One electron on the bare nuclei of C₂F₄O (SMILES O=C(F)C(F)(F)F)

The 7 nuclei of C₂F₄O are fixed by this idealized Z-matrix, in bohr and degrees:
O1
C2 O1 2.3
F3 C2 2.55 O1 116
C4 C2 2.85 O1 127 F3 180
F5 C4 2.6 C2 113 O1 −60
F6 C4 2.6 C2 112 O1 180
F7 C4 2.6 C2 113 O1 60
One nonrelativistic electron in ℝ³ has H = −½Δ − Σ Zᵢ/rᵢ in atomic units. We enclose the deepest levels of this ion, C₂F₄O⁵⁵⁺.

Bounds are rounded outwards (lower ones down, upper ones up). Percentages come from the printed numbers.

Near a nucleus Z, the other 6 attract by Φ + U₁ + U₂ + …, where the multipole Uₗ has the angular mean square (Mₗrˡ)²/(2l+1), so M₁ is the field. Its 1s level should be near e = −Z²/2 − Φ. Distances are shown rounded, but all sums use them unrounded.
O1: Φ = 6/2.3 + 9/4.12 + 6/4.62 + 2×9/5.68 + 9/6.72 ≈ 10.604, so e ≈ −42.604. The fields, 1.1 from C2, 0.53 from F3, 0.28 from C4, 0.28 from F5 and 2 more, combine to M₁ = 2.39; M₂ = 0.646 and M₃ = 0.225.
C2: Φ = 8/2.3 + 9/2.55 + 6/2.85 + 2×9/4.55 + 9/4.52 ≈ 15.063, so e ≈ −33.063. The fields, 1.5 from O1, 1.4 from F3, 0.74 from C4, 0.44 from F6 and 2 more, combine to M₁ = 0.315; M₂ = 0.834 and M₃ = 0.485.
F3: Φ = 8/4.12 + 6/2.55 + 6/4.61 + 2×9/6.45 + 9/4.98 ≈ 10.197, so e ≈ −50.697. The fields, 0.92 from C2, 0.47 from O1, 0.36 from F6, 0.28 from C4 and 2 more, combine to M₁ = 2.13; M₂ = 0.500 and M₃ = 0.152.
C4: Φ = 8/4.62 + 6/2.85 + 9/4.61 + 3×9/2.6 ≈ 16.177, so e ≈ −34.177. The fields, 1.3 from F5, 1.3 from F6, 1.3 from F7, 0.74 from C2 and 2 more, combine to M₁ = 0.111; M₂ = 0.065 and M₃ = 0.518.
F5 and F7: Φ = 8/5.68 + 6/4.55 + 9/6.45 + 6/2.6 + 9/4.16 + 9/4.15 ≈ 10.766, so e ≈ −51.266. The fields at F5, 0.89 from C4, 0.52 from F7, 0.52 from F6, 0.29 from C2 and 2 more, combine to M₁ = 2.28; M₂ = 0.506 and M₃ = 0.137.
F6: Φ = 8/6.72 + 6/4.52 + 9/4.98 + 6/2.6 + 2×9/4.16 ≈ 10.958, so e ≈ −51.458. The fields, 0.89 from C4, 0.52 from F5, 0.52 from F7, 0.36 from F3 and 2 more, combine to M₁ = 2.27; M₂ = 0.489 and M₃ = 0.135.

Cutting space into disjoint balls and their exterior, with Neumann conditions, lowers every level. For a nucleus alone in a ball of radius d, the slopes of hydrogen's regular s and p solutions at Zd give floors, in units of Z²: F (d = 1.1) has its first two levels above −0.501×81 and −0.142×81; O (d = 0.7) has its first two levels above −0.503×64 and −0.181×64; C (d = 0.8) has its first two levels above −0.509×36 and −0.193×36. In C4's ball the others attract by at most Σ Z/(distance − 0.8) ≈ 8/3.82 + 6/2.05 + 9/3.81 + 3×9/1.8, which rounds up to 22.4. The exterior's potential is harmonic, so it is lowest on some ball's surface. For each ball, here are that attraction, the floors under its first two levels, and the floor under the potential on its surface.
ball | others | first | second | surface
O1 | 13.1 | −45.3 | −24.7 | −24.6
C2 | 20.7 | −39.1 | −27.7 | −28.2
F3 | 14.2 | −54.8 | −25.8 | −22.4
C4 | 22.4 | −40.8 | −29.4 | −29.9
F5, F7 | 15.1 | −55.7 | −26.7 | −23.3
F6 | 15.4 | −56.0 | −27.0 | −23.6
So at most 7 levels lie under ρ = −29.9, set by C4's surface, and the ground energy is at least −56, against −1568 for the united atom.

With that count, Temple's lower bound lies about σ²/(−29.9 − e) under the energy of a trial function with variance σ². A plain 1s has σ² ≈ M₁²/Z² + 9M₂²/2Z⁴ + 45M₃²/Z⁶. The factor 1 + Σ Uₗ(1/(lZ²) + r/((l+1)Z)), over l ≤ L, cancels those multipoles and gains about 9M₁²/4Z⁴ + 15M₂²/2Z⁶ + 525M₃²/8Z⁸.
O1: σ² ≈ 2.39²/64 + 0.646²/910 + 0.225²/5825 ≈ 0.090, and with every remainder bounded it is at most 0.090, costing 0.090/12.7 = 0.0071. Polarizing gains 0.0031 + 1.2×10⁻⁵ + 2.0×10⁻⁷, and leaves σ² ≤ 0.00078, 9.2×10⁻⁵, 7.8×10⁻⁵ for L = 1, 2, 3.
C2: σ² ≈ 0.315²/36 + 0.834²/288 + 0.485²/1037 ≈ 0.0054, and with every remainder bounded it is at most 0.0056, costing 0.0056/3.16 = 0.0018. Polarizing gains 0.00017 + 0.00011 + 9.2×10⁻⁶, and leaves σ² ≤ 0.0029, 0.00030, 3.1×10⁻⁵ for L = 1, 2, 3.
F3: σ² ≈ 2.13²/81 + 0.500²/1458 + 0.152²/11810 ≈ 0.056, and with every remainder bounded it is at most 0.057, costing 0.057/20.8 = 0.0027. Polarizing gains 0.0016 + 3.5×10⁻⁶ + 3.5×10⁻⁸, and leaves σ² ≤ 0.00026, 2.2×10⁻⁵, 1.9×10⁻⁵ for L = 1, 2, 3.
C4: σ² ≈ 0.111²/36 + 0.065²/288 + 0.518²/1037 ≈ 0.00062, and with every remainder bounded it is at most 0.00069, costing 0.00069/4.28 = 0.00016. Polarizing gains 2.1×10⁻⁵ + 6.8×10⁻⁷ + 1.0×10⁻⁵, and leaves σ² ≤ 0.00033, 0.00031, 2.2×10⁻⁵ for L = 1, 2, 3.
F5 and F7: σ² ≈ 2.28²/81 + 0.506²/1458 + 0.137²/11810 ≈ 0.064, and with every remainder bounded it is at most 0.065, costing 0.065/21.4 = 0.0030. Polarizing gains 0.0018 + 3.6×10⁻⁶ + 2.9×10⁻⁸, and leaves σ² ≤ 0.00029, 2.7×10⁻⁵, 2.4×10⁻⁵ for L = 1, 2, 3.
F6: σ² ≈ 2.27²/81 + 0.489²/1458 + 0.135²/11810 ≈ 0.064, and with every remainder bounded it is at most 0.064, costing 0.064/21.6 = 0.0030. Polarizing gains 0.0018 + 3.4×10⁻⁶ + 2.8×10⁻⁸, and leaves σ² ≤ 0.00027, 2.6×10⁻⁵, 2.4×10⁻⁵ for L = 1, 2, 3.

Lehmann's method treats the 7 functions together: if (H−λ)(H−ρ) is negative on the span of m of them, m levels lie between λ and ρ. Terms between sites are bounded by Cauchy–Schwarz. This and Ritz's upper bounds take 0.8 s of interval arithmetic. The table has each level's enclosure without polarization, its widths before rounding as L grows, and the best enclosure.
level | near | L=0 | widths at L=1, 2, 3 | best | width/Φ
1 | F6 | [−51.4606, −51.4576] | 1×10⁻⁵, 1×10⁻⁶, 9×10⁻⁷ | [−51.4593810, −51.4593799] | 1×10⁻⁵%
2 | F5/F7 | [−51.2689, −51.2658] | 1×10⁻⁵, 1×10⁻⁶, 1×10⁻⁶ | [−51.2676652, −51.2676642] | 9×10⁻⁶%
3 | F5/F7 | [−51.2689, −51.2658] | 1×10⁻⁵, 1×10⁻⁶, 1×10⁻⁶ | [−51.2676652, −51.2676642] | 9×10⁻⁶%
4 | F3 | [−50.7000, −50.6972] | 1×10⁻⁵, 9×10⁻⁷, 8×10⁻⁷ | [−50.6988284, −50.6988276] | 8×10⁻⁶%
5 | O1 | [−42.6107, −42.6035] | 6×10⁻⁵, 6×10⁻⁶, 5×10⁻⁶ | [−42.606728, −42.606722] | 6×10⁻⁵%
6 | C4 | [−34.17694, −34.17677] | 8×10⁻⁵, 7×10⁻⁵, 6×10⁻⁶ | [−34.176810, −34.176804] | 4×10⁻⁵%
7 | C2 | [−33.0646, −33.0627] | 0.0009, 9×10⁻⁵, 1×10⁻⁵ | [−33.06306, −33.06304] | 0.0001%

F5 and F7, 4.15 apart, have an element of H − e of at most 2×10⁻⁹ between their functions. Levels 2 and 3 aren't resolved, and differ by at most 1.0×10⁻⁶. The F levels spread over at least 0.760, from F6 up to F3. The C levels spread over at least 1.11, from C4 up to C2. To more digits O1's e is in [−42.6035627, −42.6035626], so level 5 lies between 0.00315 and 0.00317 below it. The balls' −56 was 8.8% too low.